Torsional levels of 1-phenylpyrazole

Let φ be the N–N–C–C dihedral angle of 1-phenylpyrazole (SMILES c1ccc(-n2cccn2)cc1). In cm⁻¹, on 2π-periodic functions,

H = −F d²/dφ² + V, F = 0.505, V = 371 − 457 cos 2φ + 209 cos 4φ + 32 cos 6φ + 7 cos 8φ.

V was fitted to MP2/def2-TZVP energies along a relaxed scan (rms error 0.9 cm⁻¹), and F to the inverse reduced moment of inertia; the rounded numbers define H. Let E₀ < E₁ < … be the levels whose states are even in φ and have period π. Bound the ground level E₀ and the spacings above it, and find what they prove about the shape of 1-phenylpyrazole. All claims are about this model, not about experiment.

Bounds, including derived ones, the tabulated min U and any figure marked "at least" or "at most", are rounded outwards (lower ones down, upper ones up). Percentages come from the printed numbers.

Between 0° and 90°, V peaks at 0° (162.0) and 90° (1012.0). The well at 28° has V = 0.775 and V″ = 3763.84, so its harmonic quantum is √(2·0.505·3763.84) = 61.656 and its harmonic ground level 31.603.

For any S(φ), Barta's inequality with exp S gives E₀ ≥ min U, where U = V − 0.505(S″ + S′²). A cosine series S makes U a polynomial in cos 2φ, whose minimum is checked by Sturm's theorem.

S = 9.2 cos 2φ − 3.9 cos 4φ gives U ≈ 224.07 − 293.46 cos 2φ + 262.97 cos 4φ − 112.96 cos 6φ + 68.45 cos 8φ, with the minima 22.35 at 27° and 23.87 at 50°.

S = 2.507 cos 2φ − 0.601 cos 4φ − 1.35 cos 6φ gives a U with the minima 28.41 at 23° and 28.40 at 34°.

S = 9.832 cos 2φ − 5.133 cos 4φ + 0.436 cos 6φ − 0.4376 cos 8φ gives a U with the minima 29.26 at 23°, 29.26 at 33° and 29.32 at 64°.

cosines in S | best min U found | distance to the upper bound 30.662530, relative to the zero-point energy 29.9 | time
1 | 0.7 | 100% | 60 ms
2 | 22.3 | 28% | 90 ms
3 | 28.4 | 7.6% | 100 ms
4 | 29.2 | 4.9% | 200 ms
6 | 30.29 | 1.2% | 300 ms
8 | 30.53 | 0.44% | 400 ms
12 | 30.627 | 0.12% | 900 ms

Excited levels need another argument. Keep cos mφ for even m ≤ M. Within the omitted waves H ≥ 0.505m², and only the first 4 of them couple back, so a finite matrix bounds every level from below. That floor passes E₁ only from m ≈ √(87.76/0.505) = 13.2. The upper ends are Ritz values, and the results after this table use M = 48. Rows that would repeat the one above are left out.

M | E₀ | E₁ | time
6 | [−112, 64] | [24, 140] | 6 ms
12 | [−47, 35] | [43, 98] | 7 ms
18 | [28.2, 30.9] | [55, 89] | 9 ms
24 | [30.652, 30.668] | [87.748, 87.775] | 10 ms
30 | [30.662485, 30.662577] | [87.75796, 87.75818] | 10 ms
36 | [30.662529, 30.662531] | [87.758012, 87.758014] | 10 ms
42 | [30.662529, 30.662530] | [87.758012, 87.758013] | 10 ms

In this table Barta's bound with 4 cosines is passed at M = 24. The lowest harmonic level, 31.603, is too high by at least 0.94.

With E₁ in [87.758012, 87.758013], the spacing E₁ − E₀ is 57.095 to 57.096. The same truncation works in the other sectors, where the bounds are subtracted before rounding. Among sin mφ with even m, the lowest level is 0.0042827 to 0.0042828 above E₀. Among cos mφ with odd m, the lowest level is at most 6×10⁻¹⁰ above E₀. Among sin mφ with odd m, the lowest level is 0.0042827 to 0.0042828 above E₀. E₀ is about 131.3 below the lowest peak, at 0°.

Gaps and ratios use the printed bounds unless stated. Intermediate decimals and uncertified values are each rounded from full precision.